Ranking six arrangements of LiH₆⁷⁺ at R = 1.5 bohr

Two electrons move in the continuum around fixed charges Z = 3, 1, 1, 1, 1, 1 and 1. In atomic units Ĥ is the sum of h = −∇²/2 − ΣZ/r for each electron and the Coulomb energies among the electrons and among the centres. With R = 1.5, the shapes are:
(a) Li and H(1) are the poles of a pentagonal bipyramid with every edge R, and H(2), H(3), H(4), H(5) and H(6) go round its equator (C5v)
(b) Li, H(2), H(3), H(4), H(5) and H(6) go round a regular hexagon, at a distance R from H(1) at its centre (C2v, in the yz plane)
(c) H(1), H(2), H(3), H(4), H(5) and H(6) go round a regular hexagon, at a distance R from Li at its centre (D6h, in the xy plane, with H(1) at (1.50, 0, 0))
(d) Li, H(1), H(2), H(3), H(4), H(5) and H(6) go round a regular heptagon of side R (C2v, in the yz plane)
(e) Li and H(2) are the poles of a regular octahedron and H(3), H(4), H(5) and H(6) go round its equator, all at a distance R from H(1) at its centre (C4v, with H(3) at (1.50, 0, −0.33))
(f) H(1) and H(2) are the poles of a regular octahedron and H(3), H(4), H(5) and H(6) go round its equator, all at a distance R from Li at its centre (Oh)
How are their lowest singlets and triplets ordered?

Bounds are rounded outwards (lower ones down, upper ones up). Widths come from the printed bounds.

Each shape's own Coulomb energy, and certified bounds on its lowest one-electron levels, are:

shape | centres' energy | lower bounds on the levels of h
(a) | 10·1/1.5 + 5·3/1.5 + 3/1.577 + 5·1/2.427 ≈ 20.629 | 1a₁ −8.536, 2a₁ −5.799, 1e₁ −5.233
(b) | 9·1/1.5 + 3·3/1.5 + 4·1/2.598 + 2·3/2.598 + 2·1/3 + 3/3 ≈ 17.516 | 1a₁ −7.658, 2a₁ −5.422, 1b₂ −4.724
(c) | 6·1/1.5 + 6·3/1.5 + 6·1/2.598 + 3·1/3 ≈ 19.309 | 1a₁g −8.506, 1e₁u −5.138, 2a₁g −4.821
(d) | 5·1/1.5 + 2·3/1.5 + 5·1/2.703 + 2·3/2.703 + 5·1/3.37 + 2·3/3.37 ≈ 14.667 | 1a₁ −7.194, 2a₁ −4.446, 1b₂ −4.281
(e) | 5·1/1.5 + 3/1.5 + 8·1/2.1213 + 4·3/2.1213 + 2·1/3 + 3/3 ≈ 16.428 | 1a₁ −7.437, 2a₁ −5.382, 1e −4.347
(f) | 6·3/1.5 + 12·1/2.1213 + 3·1/3 ≈ 18.657 | 1a₁g −8.501, 1t₁u −4.880, 2a₁g −4.649

The electrons' repulsion is positive, so filling those levels gives a lower bound, called bare. Bazley's bound restores part of the repulsion, by the Cauchy–Schwarz inequality 1/r₁₂ ≥ (Q r₁₂ Q)⁻¹ on a set Q of orbital pairs. Correlated Gaussians give the upper bound. If that lies below Bazley's bound ρ on the next level of the same symmetry (or a later one, if several are treated together), their residual, weighted by the inverse kinetic energy, gives a third lower bound (Temple and Lehmann). The lowest singlet has no node and so is totally symmetric, while for other spins the lower bounds are taken over every symmetry and Gaussians are tried in the likeliest. The leading configurations' weights are uncertified. Energies below include the centres' own, unrounded. Each enclosure's width is divided by the difference between the table's highest and lowest upper bounds, and braces group overlapping enclosures.

singlet | lowest found | bare | Bazley | best enclosure | width
(a) | ¹A₁ (1a₁)² 95% | 3.556 | 5.075 | [5.209812, 5.210532] | 0.022%
(b) | ¹A₁ (1a₁)² 94% | 2.199 | 3.707 | [3.8458956, 3.8459789] | 0.0026%
(c) | ¹A₁g (1a₁g)² 97% | 2.297 | 3.879 | [4.016735, 4.016876] | 0.0044%
(d) | ¹A₁ (1a₁)² 96% | 0.278 | 1.803 | [1.9898513, 1.9898726] | 0.00066%
(e) | ¹A₁ (1a₁)² 92% | 1.554 | 3.048 | [3.186718, 3.187078] | 0.011%
(f) | ¹A₁g (1a₁g)² 97% | 1.654 | 3.238 | [3.38276, 3.38420] | 0.045%

So (d) < (e) < (f) < (b) < (c) < (a), with (d) the lowest of these by at least 1.1968454. Of 15 comparisons with the upper bounds, the bare bounds settle 5, Bazley's 15 and the best 15. Without the centres' energy the order is (a) < (c) < (f) < (b) < (e) < (d).

triplet | lowest found | bare | Bazley | best enclosure | width
(a) | ³A₁ 1a₁ 2a₁ 99% | 6.293 | 7.027 | [7.042249, 7.042631] | 0.011%
(b) | ³A₁ 1a₁ 2a₁ 98% | 4.435 | 5.047 | [5.058827, 5.059243] | 0.012%
(c) | ³E₁u 1a₁g 1e₁u 98% | 5.665 | 6.425 | [6.440643, 6.441587] | 0.027%
(d) | ³A₁ 1a₁ 2a₁ 93% | 3.026 | 3.544 | [3.562658, 3.563462] | 0.023%
(e) | ³A₁ 1a₁ 2a₁ 98% | 3.609 | 4.221 | [4.231447, 4.232023] | 0.017%
(f) | ³T₁u 1a₁g 1t₁u 98% | 5.275 | 6.045 | [6.06426, 6.06529] | 0.030%

So (d) < (e) < (b) < (f) < (c) < (a), with (d) the lowest of these by at least 0.667985. Of 15 comparisons with the upper bounds, the bare bounds settle 13, Bazley's 15 and the best 15. Without the centres' energy the order is (a) < (c) < (f) < (b) < (e) < (d).